Bose–Hubbard model on the chain of linked triangles at filling 1/4

Each site of the infinite chain of linked triangles (each triangle has a base AA and a tip B, and a link joins each base to the next) holds any number of bosons, n = b†b. An A site (2/3 of all) has 1 tip bond, 1 base bond and 1 link bond, and a B site has 2 tip bonds.
H = −Σ_tip K_ij − Σ_base K_ij − 0.1 Σ_link K_ij + Σ u_i, with K_ij = b_i†b_j + h.c. and u = 6n(n − 1).
Bound e, the lowest energy per site at mean density ⟨n⟩ = 1/4.

Bounds and percentage ranges are rounded outwards (lower ends down, upper ends up), and the tail's coefficients down. Gaps and other percentages come from the printed numbers.

Anderson's bound writes H as a sum of overlapping cluster Hamiltonians h, each at least its lowest level. A chemical potential handles the density: replacing u by v = u + 2.05n shifts e by 0.5125. Each h conserves N = Σ n, so small N can be diagonalized (levels at or near the minimum are rounded down, to certified floors). For the tail of large N, h is bounded by a sum of one-site floors, since ±K_ij ≤ n_i + n_j.
A tip bond, from A to B, has h = −K₁₂ + (10/21)v₁ + ½v₂. On |0, 2⟩, |1, 1⟩, |2, 0⟩ it is [8.05, −√2, 0; −√2, 1681/840, −√2; 0, −√2, 23/3]. For N = 0…2 the lowest levels are 0, 0.0003, 1.38293. For whole n the floor is (20/7)n² − (121/42)n ≥ 0.03n − 0.05381 on A and 3n² − 2.975n ≥ 0.03n − 0.005 on B, so h ≥ 0.03N − 0.05881, which is at least 0.00119 from N = 2 on.
A base bond has h = −K₁₂ + (10/21)(v₁ + v₂). On |1, 1⟩, |2, 0⟩ (symmetrized) it is [41/21, −2; −2, 23/3]. For N = 0…2 the lowest levels are 0, −0.02381, 1.32194. For whole n the floor is (20/7)n² − (121/42)n ≥ 5n − 211/42 on each end, so h ≥ 5N − 211/21, which is at least 4.95238 from N = 3 on.
A link bond has 0.1 times the h of a base bond.
So e ≥ −0.5125 + 2/3 × 0 + 1/3 × (−0.02381) + 1/3 × (−0.002381) ≥ −0.52124.

For the star of bonds around an A site, let h be 0.34u + 0.8n at the centre, plus 0.165u + 0.27n − 0.33K for its tip neighbour, plus 0.16u + 0.44n − 0.5K for its base neighbour, plus 0.25u − 0.01n − 0.05K for its link neighbour. For N = 0…4 the lowest levels are 0, −0.06515, −0.065234, 0.17971, 0.96315. For whole n the floor is 2.04n² − 2.12n ≥ 1.5n − 1.58 on the centre, 0.99n² − 1.05n ≥ 1.5n − 1.56 on one tip, 0.96n² − 1.02n ≥ 1.5n − 1.56 on one tip and 1.5n² − 1.56n ≥ 1.5n − 1.56 on one tip, so h ≥ 1.5N − 6.26, which is at least 1.24 from N = 5 on.
For the star of bonds around a B site, let h be 0.67u + 1.36n at the centre, plus the mean of 0.5u + 1.34n − 1.34K over its 2 tip neighbours. For N = 0…2 the lowest levels are 0, 0.00662, 0.52196. For whole n the floor is 4.02n² − 4n ≥ 0 on the centre and 1.5n² − 1.5n ≥ 0 on each of 2 tips, so h ≥ 0 for all N.
The stars add up to H with u replaced by u + 1.9n, so e ≥ −0.475 + 2/3 × (−0.065234) + 1/3 × 0 ≥ −0.51849.

Trial states bound e from above. The best Gutzwiller product of one-site states that was found has probabilities P(0), P(1), … ≈ 0.749, 0.249, 0.002, <0.001, … with |⟨b⟩| = 0.46 on A, and 0.758, 0.240, 0.002, <0.001, … with |⟨b⟩| = 0.46 on B. From its unrounded amplitudes, on-site energy 0.02414 and hopping −0.44047 give e ≤ −0.41633. Products of clusters of 2 sites, holding 1/2 of the tip bonds and 1/2 of the link bonds, give −0.42708. Matrix-product states of bond dimension 2, 4, 8 and 12 give −0.50534, −0.50548, −0.50559 and −0.50571.

In the table, a cluster's bonds first have equal weights within a class, each with its share of its ends. Then each u, n and bond gets its own weight. The chemical potential is optimized for every entry. Sectors up to the listed N (lower for a row's smaller clusters) are certified one by one, on symmetric states, which hold the lowest level by Perron–Frobenius. A double star is a bond and every bond that touches it. A star's rim is the bonds among its tips. 'With all neighbours' adds every adjacent site, and all bonds among them. A ball of radius 2 has the sites within two steps of one, and their bonds. Gaps from the reweighted bounds to −0.50571 are relative to T = 0.506, the size of the hopping energy in the matrix-product state.
clusters | sites | N ≤ | states in the largest sector | e ≥ (equal) | e ≥ (reweighted) | gap | seconds
bonds | 2, 2, 2 | 24 | 25 | −0.52119 | −0.51685 | 2.2% | 0.3
triangles + link bonds | 3, 2 | 5 | 12 | −0.51712 | −0.51685 | 2.2% | 0.1
stars | 4, 3 | 6 | 84 | −0.51695 | −0.51670 | 2.2% | 0.2
stars with their rims | 4, 3 | 6 | 84 | −0.51685 | −0.51670 | 2.2% | 0.2
triangles with all neighbours | 5 | 8 | 255 | −0.51595 | −0.51202 | 1.2% | 0.3
double stars | 4, 5, 6 | 9 | 1001 | −0.51435 | −0.50663 | 0.18% | 0.9
bonds with all neighbours | 4, 5, 6 | 9 | 1001 | −0.51403 | −0.50662 | 0.18% | 0.8
balls of radius 2 | 7, 5 | 10 | 8008 | −0.51319 | −0.50662 | 0.18% | 2

Once averaged over the lattice's symmetries, a state has the same ⟨n⟩, ⟨u⟩ and ⟨K⟩ throughout each class, and reweighting exploits that. The optimum of the equally weighted balls of radius 2 has these uncertified averages (leaving out a cluster whose bonds' best weights are nearly 0, where any missing share lies):
part | averages | its best share of the class's u or K
α: 1 A site of degree 3 | ⟨n⟩ = 0.22, ⟨u⟩ = 0.0002 | 0.39
β: 1 B site of degree 2 | ⟨n⟩ = 0.22, ⟨u⟩ = 0.00004 | 0.50
γ: 1 A site of degree 3 | ⟨n⟩ = 0.23, ⟨u⟩ = 0.0001 | 0.11
δ: 1 A site of degree 3 | ⟨n⟩ = 0.28, ⟨u⟩ = 0.0001 | 0.40
ε: 1 A site of degree 1 | ⟨n⟩ = 0.16, ⟨u⟩ = 0.001 | <0.01
ζ: 1 B site of degree 2 | ⟨n⟩ = 0.27, ⟨u⟩ = 0.00003 | 0.49
η: 1 A site of degree 2 | ⟨n⟩ = 0.29, ⟨u⟩ = 0.00003 | 0.09
1 tip bond α–β | ⟨K⟩ = 0.44 | 0.43
1 base bond α–γ | ⟨K⟩ = 0.45 | 0.50
1 link bond α–δ | ⟨K⟩ = 0.15 | 1.00
1 tip bond β–γ | ⟨K⟩ = 0.45 | 0.08
1 link bond γ–ε | ⟨K⟩ = 0.38 | <0.01
1 tip bond δ–ζ | ⟨K⟩ = 0.56 | 0.42
1 base bond δ–η | ⟨K⟩ = 0.57 | 0.50
1 tip bond ζ–η | ⟨K⟩ = 0.57 | 0.07
After reweighting, ⟨u⟩ = 0.0000003 to 0.001 on A sites, ⟨u⟩ = 0.0002 on B sites, ⟨K⟩ = 0.50 on tip bonds, ⟨K⟩ = 0.50 on base bonds and ⟨K⟩ = 0.23 on link bonds. Leaving the weights of n, of u or of the bonds unoptimized gives −0.51143, −0.50692 or −0.51088. With all weights free, also making equivalent sites agree on every P(n) up to n = 4 gives −0.50661. Thus −0.50661 ≤ e ≤ −0.50571, and the Gutzwiller bound is too high by 17% to 18% of T.

With the hopping scaled by s, using reweighted balls of radius 2:
s | e ≥ | Gutzwiller e ≤ | its largest |⟨b⟩|
1/4 | −0.12659 | −0.09890 | 0.44
1/2 | −0.25322 | −0.20155 | 0.45
3/4 | −0.37989 | −0.30751 | 0.46
5/4 | −0.63338 | −0.52761 | 0.47
3/2 | −0.76020 | −0.64101 | 0.47
2 | −1.01396 | −0.87293 | 0.48
As e is concave in s, the true hopping energy at s = 1 is at least (−1.01396 + 0.50571)/1 = −0.50825 and at most (−0.50571 + 0.12659)/0.75 < −0.50549.